A donor with 25 nuclei, in a field

An electron spin 1/2 has H = 100 Sᶻ + Σ A S·I (model values, MHz) with 1 × ³¹P (I = 1/2, A = 40) and 24 × ²⁹Si (I = 1/2, A = 3). Bound the lowest energy E at M = Sᶻ + Σ Iᶻ = −5, 0 and 4.

Bounds are rounded outwards (lower ones down, upper ones up), and the pieces' minima and the coefficients in Hψ/ψ are rounded down. Gains and percentages come from the printed bounds.

A star of bonds has no sign problem, so by Perron–Frobenius each group's total spin K is maximal in the lowest state, K = (1/2, 12). Give each a piece A S·K + βSᶻ − μm, with m = Sᶻ + Kᶻ. These sum to H − μM if Σβ = 100 + μ, and then E ≥ μM + the sum of their minima. Their lower Breit–Rabi levels are −A/4 − μm − ½√(A²(K+½)² + 2Aβm + β²), or AK/2 ± β/2 − μm in the stretched states m = ±(K+½). With μ = 0, β = (98, 2) gives E ≥ −62.925 − 20.424 = −83.349 at every M.

Barta's bound is E ≥ min Hψ/ψ for any ψ > 0, with the off-diagonal elements made negative. View a group as 2K qubits with n up, and take ψ = Π zⁿ. To the diagonal energy, flip-flops add −Σ|A|z(2K − n)/2 with the electron up, and −Σ|A|n/(2z) with it down.

M = −5. The basis state Sᶻ = −1/2, Kᶻ = (1/2, −5) gives E ≤ −(100 + 40×1/2 − 3×5)/2 = −52.5. With μ = −1.6 the minima are:
  A = 40, β = 44.4, at m = 0: −10 − ½√(40² + 44.4²) ≥ −39.881
  A = 3, β = 54, at m = −11/2: −0.75 − 8.8 − ½√(37.5² − 1782 + 54²) ≥ −34.751
So E ≥ −39.881 − 34.751 + 8 = −66.632. With z = (2.7, 1.7), Hψ/ψ is at least:
  electron up, Σn = 7: −93.2 + 74n₁ + 4.05n₂, least at (0, 7): −64.85
  electron down, Σn = 8: −22 − 27.408n₁ − 2.383n₂, least at (1, 7): −66.089
So E ≥ −66.089 by Barta. Diagonalizing 4 states certifies [−60.0080, −60.0079], with ⟨Kᶻ⟩ ≈ (0.42, −5.00).

M = 0. The basis state Sᶻ = −1/2, Kᶻ = (1/2, 0) gives E ≤ −(100 + 40×1/2)/2 = −60. With μ = −1.2 the minima are:
  A = 40, β = 50, at m = 0: −10 − ½√(40² + 50²) ≥ −42.016
  A = 3, β = 48.8, at m = −1/2: −0.75 − 0.6 − ½√(37.5² − 146.4 + 48.8²) ≥ −31.522
So E ≥ −42.016 − 31.522 = −73.538. With z = (2.97, 2.97), Hψ/ψ is at least:
  electron up, Σn = 12: −144.32 + 79.4n₁ + 5.955n₂, least at (0, 12): −72.86
  electron down, Σn = 13: −22 − 26.735n₁ − 2.006n₂, least at (1, 12): −72.807
So E ≥ −72.86 by Barta. Diagonalizing 4 states certifies [−67.0797, −67.0796], with ⟨Kᶻ⟩ ≈ (0.44, 0.002).

M = 4. The basis state Sᶻ = −1/2, Kᶻ = (1/2, 4) gives E ≤ −(100 + 40×1/2 + 3×4)/2 = −66. With μ = −1 the minima are:
  A = 40, β = 58, at m = 0: −10 − ½√(40² + 58²) ≥ −45.228
  A = 3, β = 41, at m = 5/2: −0.75 + 2.5 − ½√(37.5² + 615 + 41²) ≥ −28.674
So E ≥ −45.228 − 28.674 − 4 = −77.902. With z = (3.3, 4.7), Hψ/ψ is at least:
  electron up, Σn = 16: −213.2 + 86n₁ + 8.55n₂, least at (0, 16): −76.4
  electron down, Σn = 17: −22 − 26.061n₁ − 1.82n₂, least at (1, 16): −77.181
So E ≥ −77.181 by Barta. Diagonalizing 4 states certifies [−72.1538, −72.1537], with ⟨Kᶻ⟩ ≈ (0.45, 4.00).

Each bound's distance from the upper end of E's enclosure, relative to that end's gain below the basis state. The last two bounds optimize a log ψ that is quadratic in the n's:
M | gain | pieces | Barta | quadratic, lower | quadratic, upper
−5 | 7.5079 | 88% | 81% | −60.0080 (<0.01%) | −60.0079 (<0.01%)
0 | 7.0796 | 91% | 82% | −67.0797 (<0.01%) | −67.0796 (<0.01%)
4 | 6.1537 | 93% | 82% | −72.1538 (<0.01%) | −72.1537 (<0.01%)